Free energy of the Ising model with couplings of both signs on the dual martini lattice with two types of bond

The infinite dual martini lattice has sites A and B in each cell (x,y). With a bare letter meaning cell 0, the bonds of type 1 are the translates of A–A(1,0), A–A(0,1), A–A(1,−1), A–B and A–B(−1,0); those of type 2 are the translates of A–B(0,−1). Each site has a spin + or −, and δᵢⱼ is 1 for equal spins and 0 otherwise. The Boltzmann weight has a factor (5/4)^δᵢⱼ for each bond of type 1 and (1/2)^δᵢⱼ for each bond of type 2. Up to a shift of the energy's zero, that is H = −ΣJσᵢσⱼ with βJ₁ = 0.112 and βJ₂ = −0.347. Z sums these weights on a box of N sites with free boundaries. Bound p = lim (ln Z)/N, which is −βf per site.

Bounds are rounded outwards (lower ones down, upper ones up). Gaps and percentages come from the printed numbers.

The best product state found is uniform. By Gibbs–Bogoliubov, p is at least any state's entropy plus its mean log weight, here ln 2 + (5/4) ln(5/4) + (1/4) ln(1/2), so p ≥ 0.7987.

Order the sites by y, then x, then letter, and write the weight as a product of one factor W per site, which depends on that site and on a few earlier ones, its shield. Summing over the last site turns its W into a number R(shield), and so on backwards, so each site multiplies Z by between min R and max R. Moving a positive factor from some sites in one W to their translates in another leaves p unchanged, and can make R more even. Each site is numbered 0, and its shield 1, 2, … is the first k of its list, but always includes those before the semicolon, with which it interacts.
A: B(−1,0), A(−1,0), A(1,−1), B(0,−1), A(0,−1); B(1,−1), A(2,−1), B(2,−1), B(−2,0), A(3,−1), A(−2,0), B(3,−1)
B: A; B(1,−1), A(2,−1), A(1,−1), B(−1,0), B(2,−1), A(−1,0), A(3,−1), B(−2,0), B(3,−1), A(−2,0), A(4,−1)
Shield states are listed up to reversing all spins.

With nothing moved, only the sites that interact with site 0 matter.
A: W = (5/4)^(δ₀₁ + δ₀₂ + δ₀₃ + δ₀₅) · (1/2)^δ₀₄, so R(+++++) = 625/512 + 1 = 1137/512, R(++++−) = R(++−++) = R(+−+++) = R(+−−−−) = 125/128 + 5/4 = 285/128, R(+++−+) = 625/256 + 1/2 = 753/256, R(+++−−) = R(++−−+) = R(+−+−+) = R(+−−+−) = 125/64 + 5/8 = 165/64, and otherwise R = 75/32.
B: W = (5/4)^δ₀₁, and R = 5/4 + 1 = 9/4 always.
Hence 1137/512 × 9/4 ≤ e^(2p) ≤ 753/256 × 9/4, and 0.804 ≤ p ≤ 0.945.

At k = 1, move factors from 2,5 of A to 0,3 of A; 3,4 of A to 0,1 of A and 4,5 of A to 0,1 of B.
A: W = (5/4)^(δ₀₁ + δ₀₂ + δ₀₃ + δ₀₅) · (1/2)^δ₀₄ · (26/25)^(δ₀₃ − δ₂₅) · (9/10)^(δ₀₁ − δ₃₄ − δ₄₅), so R(+++++) = 2.543, R(++++−) = 2.405, R(+++−+) = 2.678, R(+++−−) = 2.726, R(++−++) = 0.939 + 1.389 = 2.328, R(++−+−) = 2.328, R(++−−+) = 2.572, R(++−−−) = 1.736 + 1.003 = 2.739, R(+−+++) = 2.672, R(+−++−) = 2.451, R(+−+−+) = 2.453, R(+−+−−) = 2.397, R(+−−++) = 2.587, R(+−−+−) = 2.494, R(+−−−+) = 2.465, R(+−−−−) = 2.541.
B: W = (5/4)^δ₀₁ · (9/10)^δ₀₁, and R = 9/8 + 1 = 17/8 always.
Hence, rounding outwards, 2.327 × 17/8 ≤ e^(2p) ≤ 2.740 × 17/8, and 0.799 ≤ p ≤ 0.881.

At k = 2, move factors from 2,5 of A to 0,3 of A; 3,4 of A to 0,1 of A; 1,4 of A to 0,2 of B and 4,5 of A to 0,1 of B.
A: W = (5/4)^(δ₀₁ + δ₀₂ + δ₀₃ + δ₀₅) · (1/2)^δ₀₄ · (36/35)^(δ₀₃ − δ₂₅) · (12/13)^(δ₀₁ − δ₃₄) · (21/20)^δ₁₄ · (21/19)^δ₄₅, so R(+++++) = 2.639, R(++++−) = 2.477, R(+++−+) = 2.740, R(+++−−) = 2.0496 + 0.6908 ≈ 2.740, R(++−++) = 2.468, R(++−+−) = 2.445, R(++−−+) = 2.576, R(++−−−) = 2.689, R(+−+++) = 2.737, R(+−++−) = 2.548, R(+−+−+) = 2.479, R(+−+−−) = 2.434, R(+−−++) = 2.702, R(+−−+−) = 2.640, R(+−−−+) = 1.5625 + 0.8705 = 2.433, R(+−−−−) = 2.513.
B: W = (5/4)^δ₀₁ · (20/21)^δ₀₂ · (19/21)^δ₀₁, so R(++) = 475/441 + 1 = 916/441, R(+−) = 95/84 + 20/21 = 25/12.
Hence, rounding outwards, 2.433 × 916/441 ≤ e^(2p) ≤ 2.741 × 25/12, and 0.810 ≤ p ≤ 0.872.

Next, arbitrary moved factors are optimized for each side separately, the lower one by a local search. The upper bound is then the Markov entropy decomposition, which replaces the entropy per site by that of a site given its shield. Gaps are relative to Δ = p − 0.7988, the gain over uniformly random states, which is 0.0423 at the midpoint of the best bounds.
k | shield states | p ≥ | p ≤ | gap/Δ | time
1 | 17 | 0.816 | 0.864 | 113% | 0.06 s
2 | 18 | 0.816 | 0.862 | 109% | 0.06 s
3 | 20 | 0.817 | 0.861 | 104% | 0.06 s
4 | 24 | 0.820 | 0.859 | 92% | 0.06 s
6 | 64 | 0.833 | 0.849 | 38% | 0.08 s
8 | 256 | 0.8386 | 0.8435 | 12% | 0.1 s
10 | 1,024 | 0.8402 | 0.8420 | 4.3% | 0.6 s
12 | 4,096 | 0.84079 | 0.84139 | 1.4% | 12 s

The Bethe approximation, 0.8438, lies 5.7% of Δ above the best upper bound. At k = 8, the upper bound is 0.945 with nothing moved, no better with one-site factors, 0.8442 with pairs, no better with triples and 0.8435 with four-site factors, as with all factors.

The local distribution that attains the k = 12 upper bound has, uncertified, ⟨δᵢⱼ⟩ = 0.551 on type 1 and ⟨δᵢⱼ⟩ = 0.347 on type 2, against 0.500 and 0.500 in the product state. With the weight (1/2)^(δᵢⱼ) changed to w^(δᵢⱼ), the bounds on p are these.
w | product state ≥ | k = 8 ≥ | k = 8 ≤
1/5 | 0.569 | 0.7217 | 0.7272
1/3 | 0.697 | 0.7767 | 0.7825
2/5 | 0.743 | 0.8023 | 0.8079
1/2 | 0.798 | 0.8386 | 0.8435
3/5 | 0.844 | 0.8726 | 0.8767
2/3 | 0.870 | 0.8940 | 0.8977
4/5 | 0.916 | 0.9342 | 0.9372